Pairing of 38 active electrons in shells of a cubic grain: quasi-spin bounds

Above six frozen levels, the model keeps six levels at ε = 0, 1, 2, 4, 5, 7 (in model units), with room for Ω = 3, 3, 3, 6, 3, 3 time-reversed pairs. All 38 electrons are paired (seniority 0). With p_j pairs in level j, and S₊ = Σ S_j₊ creating a pair in any state,
H = 2 p₂ + 4 p₃ + 8 p₄ + 10 p₅ + 14 p₆ − G S₊S₋, G = 0.8.
Bound the lowest energy E in this sector.

Bounds are rounded outwards (lower ones down, upper ones up), and the terms that go into them to the safe side. Gaps come from the printed numbers, unless stated otherwise.

The levels are quasi-spins 3/2, 3/2, 3/2, 3, 3/2, 3/2, with S_j₊S_j₋ = p_j(Ω_j − p_j + 1). The Fermi sea p = (3, 3, 3, 6, 3, 1) gives E ≤ 110 − 0.8·(3·1 + 3·1 + 3·1 + 6·1 + 3·1 + 1·3) = 93.2. The total quasi-spin is ≤ 21/2, so its Casimir gives S₊S₋ ≤ 19·3 = 57 and E ≥ 110 − 0.8·57 = 64.4. The state φ that attains 57 fills each level to 19/21, and has energy (19/21)·138 − 45.6 ≤ 79.26.

Schur complement. The state φ draws 19 of 21 places without replacement, so its energy variance is (19·2/20)·[1332/21 − (138/21)²] ≤ 38.466. Orthogonal to φ the quasi-spin is ≤ 19/2, so S₊S₋ ≤ 18·2 and H ≥ 110 − 0.8·36 = 81.2. With φ's energy rounded down, the lower root of (79.257 − E)(81.2 − E) = 38.466 gives E ≥ 73.95.

Cauchy–Schwarz. Here the hole ordering S₊S₋ = S₋S₊ + 17 does better. With weights w = 0.0975, 0.1062, 0.1165, 0.2892, 0.1643, 0.2263 of sum 1, S₋S₊ ≤ Σ S_j₋S_j₊/w_j, so H ≥ Σ f_j(p_j) − 13.6 with convex f_j:
f₁ = −(0.8/0.0975)(p + 1)(3 − p), increments −8.21, 8.21, 24.62
f₂ = 2 p − (0.8/0.1062)(p + 1)(3 − p), increments −5.53, 9.53, 24.60
f₃ = 4 p − (0.8/0.1165)(p + 1)(3 − p), increments −2.87, 10.87, 24.60
f₄ = 8 p − (0.8/0.2892)(p + 1)(6 − p), increments −3.07, 2.47, 8.00, 13.53, 19.07, 24.60
f₅ = 10 p − (0.8/0.1643)(p + 1)(3 − p), increments 5.13, 14.87, 24.61
f₆ = 14 p − (0.8/0.2263)(p + 1)(3 − p), increments 10.46, 17.54, 24.61
The 19 smallest increments end at 24.61 (next: 24.61) and give p = (2, 3, 3, 6, 2, 3), so E ≥ −24.616 + 6 + 12 + 48 + 5.392 + 42 − 13.6 ≥ 75.17.

Two-level pieces. Write H as a sum of five pieces, each with one step of the spectrum and a share of G, so that E is at least the sum of their minima. With q pairs above level k, a piece is tridiagonal in q, for two quasi-spins that Perron–Frobenius makes maximal.
k | piece | quasi-spins | q | lowest ≥
1 | 2 q − 0.024 S₊S₋ | 3/2, 9 | 16 to 18 | 30.750
2 | 2 q − 0.08 S₊S₋ | 3, 15/2 | 13 to 15 | 22.013
3 | 4 q − 0.232 S₊S₋ | 9/2, 6 | 10 to 12 | 28.951
4 | 2 q − 0.16 S₊S₋ | 15/2, 3 | 4 to 6 | 1.188
5 | 4 q − 0.304 S₊S₋ | 9, 3/2 | 1 to 3 | −7.347
Piece 1 has diagonal (30.776, 33.088, 35.496) and off-diagonal −0.024·(√102, √72). Shifted by −30.750, its pivots are 0.0260, 0.0783, 4.2 > 0.
Piece 2 has diagonal (22.4, 24.96, 27.84) and off-diagonal −0.08·(√168, √150). Shifted by −22.013, its pivots are 0.387, 0.169, 0.14 > 0.
Piece 3 has diagonal (30.952, 35.184, 40.344) and off-diagonal −0.232·(√198, √192). Shifted by −28.951, its pivots are 2.00, 0.907, 0.00026 > 0.
Summing all five, E ≥ 75.55.

Barta. No off-diagonal element of H is positive, so E is at least the least local energy Hψ/ψ of any ψ > 0. With the amplitude Π x_j^p_j on each placement of the 19 pairs, Hψ/ψ = Σ 2ε_j p_j − G[19 + (Σ p_j/x_j)(Σ (Ω_j − p_j) x_j)]. For x = 1, 0.919, 0.837, 0.675, 0.594, 0.431, the five lowest of the 21 fillings p and the highest are
(3, 3, 3, 6, 1, 3): 118 − 0.8·(19 + 27.3816·1.188) ≥ 76.776
(3, 1, 3, 6, 3, 3): 134 − 0.8·(19 + 28.5724·1.838) ≥ 76.787
(3, 3, 3, 4, 3, 3): 122 − 0.8·(19 + 27.7857·1.35) ≥ 76.791
(3, 3, 3, 6, 3, 1): 110 − 0.8·(19 + 26.1083·0.862) ≥ 76.795
(3, 3, 3, 5, 2, 3): 120 − 0.8·(19 + 27.5837·1.269) ≥ 76.797
(2, 3, 3, 6, 3, 2): 124 − 0.8·(19 + 27.4285·1.431) ≥ 77.399
So E ≥ 76.776.

The projected BCS state (S₁₊ + 0.92 S₂₊ + 0.83 S₃₊ + 0.67 S₄₊ + 0.59 S₅₊ + 0.43 S₆₊)¹⁹|0⟩/19! has a squared norm of about 0.000488, the t¹⁹ coefficient of (1 + t)³ (1 + 0.8464 t)³ (1 + 0.6889 t)³ (1 + 0.4489 t)⁶ (1 + 0.3481 t)³ (1 + 0.1849 t)³. It has ⟨p⟩ ≈ 2.87, 2.85, 2.82, 5.44, 2.65, 2.37 and, from unrounded values, Σ 2ε_j⟨p_j⟩ ≤ 120.18502 and ⟨S₊S₋⟩ ≥ 54.0655, so E ≤ 120.18502 − 0.8·54.0655 ≤ 76.9327. Barta's least and greatest local energies Hψ/ψ for a converged ψ > 0 (21 components, 20 ms) give 76.9318 ≤ E ≤ 76.9319, with ⟨p⟩ ≈ 2.87, 2.85, 2.82, 5.44, 2.64, 2.37. That upper bound is a gain of 16.2681 on the sea, of which this projected state misses 0.0049%.

The column G = 0.8 gives the gap from each lower bound above to 76.9319, as a share of that gain. The other two use their own gains, and retuned, unrounded bounds.
method | G = 0.2 | G = 0.8 | G = 3.2 | time
Casimir | 930% | 77% | 14% | <1 ms
Schur | 736% | 18% | 0.15% | <1 ms
Cauchy–Schwarz | 2.7% | 11% | 6.4% | 80 ms
two-level pieces | 105% | 8.5% | 0.40% | 0.1 s
Barta | 29% | 0.96% | 0.031% | 20 ms